Three lower bounds compared for a three-term power-law potential in three dimensions

(a) A particle in three dimensions has H = −∇² + V with V = r² + 2r − 10/r (ħ²/2m = 1). E₀ is its lowest energy with angular momentum ℓ = 3. Bound E₀ by a solvable potential, by a factorization and by Temple's inequality.
(b) As in (a), with V = r² + 2r − 16/r.

Bounds are rounded outwards (lower ones down, upper ones up), and energy variances are rounded up. Gaps, percentages and ratios of misses come from the rounded numbers as printed.

(a) Writing ψ = r³Yf(r), with Y a spherical harmonic, makes f a radial function in 9 dimensions, with ∇²f = f″ + 8f′/r and weight r⁸.

The Coulomb potential V₀ = −20/r has levels eₙ = −100/(n + 4)². Since
  r(V − V₀ − 95/8) = r³ + 2r² − 95r/8 + 10 = r(r − 3/2)² + 5(r − 113/80)² + 31/1280 ≥ 0
min–max gives E₀ ≥ −25/4 + 95/8 = 45/8.

For real W(r), integrating ‖f′ + Wf‖² by parts gives H = A†A + U, with A = d/dr + W and U = V + div W − W², where div W = W′ + 8W/r (it is enough to treat f that vanish near r = 0). As A†A ≥ 0, E₀ ≥ inf U, and a number lies under U if the difference can be written with no negative term. With W = br + a, U = (1 − b²)r² + (2 − 2ab)r + 9b − a² + (8a − 10)/r, and inf U is largest near a = 1.25 and b = 0.943. For W = 47r/50 + 5/4,
  div W = 423/50 + 10/r and W² = 2209r²/2500 + 47r/20 + 25/16
  U = 291r²/2500 − 7r/20 + 2759/400
  U − 199/30 = 291r²/2500 − 7r/20 + 317/1200 = (291/2500)(r − 875/582)² + 31/29100 ≥ 0
so E₀ ≥ 199/30 > 6.633.

Let E₁ be the next level in this sector. The isotonic potential V₀ = r² − 10/r² has levels eₙ = 4n + 5. Since
  r²(V − V₀ − 2/3) = 2r³ − 2r²/3 − 10r + 10 = (r − 3/2)²(2r + 37/12) + (9/4)(r − 7/6)² ≥ 0
min–max gives E₁ ≥ 9 + 2/3. If E₁ ≥ ρ, then (H − E₀)(H − ρ) ≥ 0, so a state of mean energy η < ρ and variance σ² gives Temple's bounds η − σ²/(ρ − η) ≤ E₀ ≤ η.

For f = (1 − r/4)φ with φ = r e^(−3r), (H − 7)f = (−r³/4 + r²/2 + 6r − 45/2 + 49/(2r) − 8/r²)φ. Averaging over the normalized φ², ⟨rⁿ⁺¹⟩/⟨rⁿ⟩ = (n + 11)/6, so ⟨1/r⁴⟩ = 9/35, ⟨1/r³⟩ = 3/10, ⟨1/r²⟩ = 2/5, ⟨1/r⟩ = 3/5, ⟨r⟩ = 11/6, ⟨r²⟩ = 11/3, ⟨r³⟩ = 143/18, ⟨r⁴⟩ = 1001/54, ⟨r⁵⟩ = 5005/108 and ⟨r⁶⟩ = 10010/81. Then
  ‖f‖² = ⟨r²/16 − r/2 + 1⟩ = 11/48 − 11/12 + 1 = 5/16
  (f, (H − 7)f) = ⟨r⁴/16 − 3r³/8 − r² + 93r/8 − 229/8 + 53/(2r) − 8/r²⟩ = 1001/864 − 143/48 − 11/3 + 341/16 − 229/8 + 159/10 − 16/5 = −431/4320
  ‖(H − 7)f‖² = ⟨r⁶/16 − r⁵/4 − 11r⁴/4 + 69r³/4 + 5r²/4 − 483r/2 + 3169/4 − 2397/(2r) + 3841/(4r²) − 392/r³ + 64/r⁴⟩ = 5005/648 − 5005/432 − 11011/216 + 3289/24 + 55/12 − 1771/4 + 3169/4 − 7191/10 + 3841/10 − 588/5 + 576/35 = 1301/9072
so η = 7 + (−431/4320)/(5/16) = 9019/1350 and σ² = (1301/9072)/(5/16) − (431/1350)² < 0.357. Thus E₀ ≥ 9019/1350 − 0.357/(29/3 − 9019/1350) > 6.561.

So 6.633 ≤ E₀ ≤ 6.681, a gap of 0.63% of the kinetic energy (7.68). Numerically (uncertified) E₀ ≈ 6.6561. On the same scale the lower bounds 5.625, 6.633 and 6.561 miss it by 13%, 0.30% and 1.2%, and the upper by 0.32%. Here the factorization comes 0.0951/0.0231 ≈ 4.1 times closer than Temple's inequality.

(b) The Coulomb potential V₀ = −24/r has levels eₙ = −144/(n + 4)². Since
  r(V − V₀ − 52/5) = r³ + 2r² − 52r/5 + 8 = (r − 4/3)²(r + 131/30) + (3/10)(r − 8/9)² ≥ 0
min–max gives E₀ ≥ −9 + 52/5 = 7/5.

With W = br + a, U = (1 − b²)r² + (2 − 2ab)r + 9b − a² + (8a − 16)/r, and inf U is largest near a = 2.00 and b = 0.781. For W = 23r/30 + 2,
  div W = 69/10 + 16/r and W² = 529r²/900 + 46r/15 + 4
  U = 371r²/900 − 16r/15 + 29/10
  U − 11/5 = 371r²/900 − 16r/15 + 7/10 = (371/900)(r − 480/371)² + 37/3710 ≥ 0
so E₀ ≥ 11/5 = 2.2.

The Coulomb potential V₀ = −32/r has levels eₙ = −256/(n + 4)². Since
  r(V − V₀ − 47/3) = r³ + 2r² − 47r/3 + 16 = (r − 5/3)²(r + 23/6) + (3/2)(r − 17/9)² ≥ 0
min–max gives E₁ ≥ −256/25 + 47/3 = 407/75 > 16/3.

For f = φ = e^(−3r), (H + 9)f = (r² + 2r + 8/r)φ. Averaging over the normalized φ², ⟨rⁿ⁺¹⟩/⟨rⁿ⟩ = (n + 9)/6, so ⟨1/r²⟩ = 9/14, ⟨1/r⟩ = 3/4, ⟨r⟩ = 3/2, ⟨r²⟩ = 5/2, ⟨r³⟩ = 55/12 and ⟨r⁴⟩ = 55/6. Then
  (f, (H + 9)f) = ⟨r² + 2r + 8/r⟩ = 5/2 + 3 + 6 = 23/2
  ‖(H + 9)f‖² = ⟨r⁴ + 4r³ + 4r² + 16r + 32 + 64/r²⟩ = 55/6 + 55/3 + 10 + 24 + 32 + 288/7 = 1885/14
so η = −9 + 23/2 = 5/2 and σ² = 1885/14 − (23/2)² = 67/28. Thus E₀ ≥ 5/2 − (67/28)/(16/3 − 5/2) = 197/119 > 1.65.

So 2.20 ≤ E₀ ≤ 2.50, a gap of 3.1% of the kinetic energy (9.75). Numerically (uncertified) E₀ ≈ 2.282. On the same scale the lower bounds 1.40, 2.20 and 1.65 miss it by 9.0%, 0.84% and 6.5%, and the upper by 2.2%. Here the factorization comes 0.632/0.082 ≈ 7.7 times closer than Temple's inequality.